Ground state of 3 logarithmic charges on the interval (0, 1) beside 2 fixed charges

3 classical unit charges move on the interval (0, 1), with the pair energy −ln|x − x′|. Each also has the energy U(x) = −(1/2) ln|x| − (3/2) ln|x − 1|, from a charge 1/2 fixed at 0 and a charge 3/2 fixed at 1. Find the lowest energy E₀, and how close small clusters come to it from below.

Bounds are rounded outwards (lower ones down, upper ones up). Gaps come from the printed bounds.

With the order fixed, every term is convex, so the energy lies above its tangent plane and a stationary point is that sector's minimum. Following Stieltjes, let y = Π(x − x_i). The force on x_i from the other mobile charges is y″/(2y′), and must equal U′ = −(1/2)/x − (3/2)/(x − 1). So (x² − x)y″ + (4x − 1)y′ vanishes at all 3 zeros of y, and is a multiple of y. The leading power fixes the factor as 18.

The operator acts as x ↦ 4x − 1, x² ↦ 10x² − 4x, x³ ↦ 18x³ − 9x². Matching powers from the top, each coefficient is the one before times −9/8, −2/7, −1/18, so y is proportional to the shifted Jacobi polynomial 56x³ − 63x² + 18x − 1, with zeros at 0.073, 0.347, 0.705.

The energy needs only symmetric functions. The discriminant Π(x_i − x_j)² is 2⁻⁹·3³·5²·7⁻³, while |y(0)| = 2⁻³·7⁻¹ and |y(1)| = 2⁻²·5·7⁻¹. So
E₀ = 9 ln 2 − 1.5 ln 3 − 2.5 ln 5 + 3.5 ln 7,
which lies between 7.377496 and 7.377497.

Cluster bounds, for comparison. Averaging over all subsets of m charges, E is 6/(m(m − 1)) times the mean energy of a subset in the weaker field tU, with t = (m − 1)/2. The same equation gives a subset's minimum. The last column is the gap per pair, relative to the unit coupling.
m | t | polynomial | best positions | minimum | factor | lower bound | gap
2 | 1/2 | 16x² − 12x + 1 | 0.095, 0.655 | 2.14709 | 3 | 6.441 | 31%